Local energies for hard-core bosons on a graph of six sites and eight bonds

The bonds ⟨ij⟩ are 1–2, 1–3, 2–3, 2–4, 3–4, 3–5, 3–6, 5–6. N bosons, at most one to a site, have H = Σ [V nᵢnⱼ − t(bᵢ†bⱼ + bⱼ†bᵢ)]. Enclose the lowest eigenvalue E₀ for
  (a) N = 4; t = 3 on 3–5, 3–6, 5–6 and 1 elsewhere; V = −4 on 2–3, 4 on 3–5, 3–6, 5–6 and 1 elsewhere
  (b) N = 4; t = 1 on 1–2, 2–4 and 2 elsewhere; V = 1 on 1–2, 2–4, 3–5, 3–6 and −4 elsewhere
  (c) N = 4; t = 1; V = 1

Bounds are rounded outwards (lower ones down, upper ones up). Percentages come from the rounded numbers as printed.

(a) No off-diagonal element is positive, so by Perron–Frobenius some ground state is nonnegative and has every symmetry. Up to the site permutations (1 4) and (5 6), the amplitudes (with their weights) are ψ₁ on 111100 (1), ψ₂ on 111010 (4), ψ₃ on 110110 (2), ψ₄ on 110011 (2), ψ₅ on 101110 (2), ψ₆ on 101011 (2), ψ₇ on 100111 (1), ψ₈ on 011011 (1). The weight w counts the configurations that share an amplitude. H is symmetric for the squared norm Σ wψ², and ⟨H⟩ = Σ wψ(Hψ)/Σ wψ². On the amplitudes, H acts as
  (Hψ)₁ = −6ψ₃
  (Hψ)₂ = −ψ₂ − ψ₃ − 3ψ₄ − ψ₅
  (Hψ)₃ = −3ψ₁ − 2ψ₂ − ψ₃ − ψ₅
  (Hψ)₄ = −6ψ₂ + 5ψ₄ − ψ₆ − ψ₇ − ψ₈
  (Hψ)₅ = −2ψ₂ − ψ₃ + 3ψ₅ − 3ψ₇
  (Hψ)₆ = −ψ₄ + 13ψ₆ − ψ₇ − ψ₈
  (Hψ)₇ = −2ψ₄ − 6ψ₅ − 2ψ₆ + 4ψ₇
  (Hψ)₈ = −2ψ₄ − 2ψ₆ + 8ψ₈
The row sums are −6, −6, −7, −4, −3, 10, −6, 4, so E₀ ≥ −7 (Gershgorin).

For any positive ψ, the lowest level is a weighted average of the entry-by-entry ratios Hψ/ψ, as the overlap of ψ with that nonnegative ground state shows. So the least ratio is a lower bound (Barta), while ⟨H⟩ is an upper bound. ψ = (4, 3, 4, 2, 2, 1, 2, 1) gives Hψ = (−24, −15, −24, −12, −10, 8, −10, 2), with ratios −6, −5, −6, −6, −5, 8, −5, 2. The least gives E₀ ≥ −6, and ⟨H⟩ = (−96 − 180 − 192 − 48 − 40 + 16 − 20 + 2)/(16 + 36 + 32 + 8 + 8 + 2 + 4 + 1) = −558/107 ≤ −5.2149.

ψ = (18, 9, 17, 6, 7, 1, 6, 2) gives Hψ = (−102, −51, −96, −33, −32, −1, −32, 2), with ratios of about −5.67, −5.67, −5.65, −5.5, −4.57, −1, −5.33, 1. The least gives E₀ ≥ −17/3 ≥ −5.6667, and ⟨H⟩ = (−1836 − 1836 − 3264 − 396 − 448 − 2 − 192 + 4)/(324 + 324 + 578 + 72 + 98 + 2 + 36 + 4) = −3985/719 ≤ −5.5424.

Hence −5.6667 ≤ E₀ ≤ −5.5424, a gap of 2.2% of the trial energy's depth below the best unsymmetrized configuration (at 0). Numerically (uncertified) E₀ ≈ −5.5688, so the lower bound has 79% of the slack.

(b) Now
  (Hψ)₁ = −10ψ₁ − 4ψ₃
  (Hψ)₂ = −8ψ₂ − 2ψ₃ − 2ψ₄ − ψ₅
  (Hψ)₃ = −2ψ₁ − 4ψ₂ − 2ψ₅
  (Hψ)₄ = −4ψ₂ − 3ψ₄ − 2ψ₆ − ψ₇ − 2ψ₈
  (Hψ)₅ = −2ψ₂ − 2ψ₃ − 9ψ₅ − 2ψ₇
  (Hψ)₆ = −2ψ₄ − 6ψ₆ − 2ψ₇ − ψ₈
  (Hψ)₇ = −2ψ₄ − 4ψ₅ − 4ψ₆ − 4ψ₇
  (Hψ)₈ = −4ψ₄ − 2ψ₆ − 6ψ₈
The row sums are −14, −13, −8, −12, −15, −11, −14, −12, so E₀ ≥ −15.

ψ = (4, 4, 3, 4, 6, 3, 5, 3) gives Hψ = (−52, −52, −36, −45, −78, −39, −64, −40), with ratios of about −13, −13, −12, −11.25, −13, −13, −12.8, −13.33. The least gives E₀ ≥ −40/3 ≥ −13.3334, and ⟨H⟩ = (−208 − 832 − 216 − 360 − 936 − 234 − 320 − 120)/(16 + 64 + 18 + 32 + 72 + 18 + 25 + 9) = −1613/127 ≤ −12.7007.

ψ = (12, 11, 8, 10, 17, 9, 14, 9) gives Hψ = (−152, −141, −102, −124, −219, −111, −180, −112), with ratios of about −12.67, −12.82, −12.75, −12.4, −12.88, −12.33, −12.86, −12.44. The least gives E₀ ≥ −219/17 ≥ −12.8824, and ⟨H⟩ = (−1824 − 6204 − 1632 − 2480 − 7446 − 1998 − 2520 − 1008)/(144 + 484 + 128 + 200 + 578 + 162 + 196 + 81) ≤ −12.7278.

Hence −12.8824 ≤ E₀ ≤ −12.7278, a gap of 5.7% of the trial energy's depth below the best unsymmetrized configuration (at −10). Numerically E₀ ≈ −12.7373, so the lower bound has 94% of the slack.

(c) Now
  (Hψ)₁ = 5ψ₁ − 2ψ₃
  (Hψ)₂ = 3ψ₂ − ψ₃ − ψ₄ − ψ₅
  (Hψ)₃ = −ψ₁ − 2ψ₂ + ψ₃ − ψ₅
  (Hψ)₄ = −2ψ₂ + 2ψ₄ − ψ₆ − ψ₇ − ψ₈
  (Hψ)₅ = −2ψ₂ − ψ₃ + 2ψ₅ − ψ₇
  (Hψ)₆ = −ψ₄ + 4ψ₆ − ψ₇ − ψ₈
  (Hψ)₇ = −2ψ₄ − 2ψ₅ − 2ψ₆ + ψ₇
  (Hψ)₈ = −2ψ₄ − 2ψ₆ + 4ψ₈
The row sums are 3, 0, −3, −3, −2, 1, −5, 0, so E₀ ≥ −5.

ψ = (1, 2, 3, 3, 3, 2, 5, 2) gives Hψ = (−1, −3, −5, −7, −6, −2, −11, −2), with ratios of about −1, −1.5, −1.67, −2.33, −2, −1, −2.2, −1. The least gives E₀ ≥ −7/3 ≥ −2.3334, and ⟨H⟩ = (−1 − 24 − 30 − 42 − 36 − 8 − 55 − 4)/(1 + 16 + 18 + 18 + 18 + 8 + 25 + 4) = −50/27 ≤ −1.8518.

ψ = (2, 4, 6, 7, 7, 4, 12, 4) gives Hψ = (−2, −8, −11, −14, −12, −7, −24, −6), with ratios of about −1, −2, −1.83, −2, −1.71, −1.75, −2, −1.5. The least gives E₀ ≥ −2, and ⟨H⟩ = (−4 − 128 − 132 − 196 − 168 − 56 − 288 − 24)/(4 + 64 + 72 + 98 + 98 + 32 + 144 + 16) = −83/44 ≤ −1.8863.

Hence −2 ≤ E₀ ≤ −1.8863, a gap of 3.9% of the trial energy's depth below the best unsymmetrized configuration (at 1). Numerically E₀ ≈ −1.8918, so the lower bound has 95% of the slack.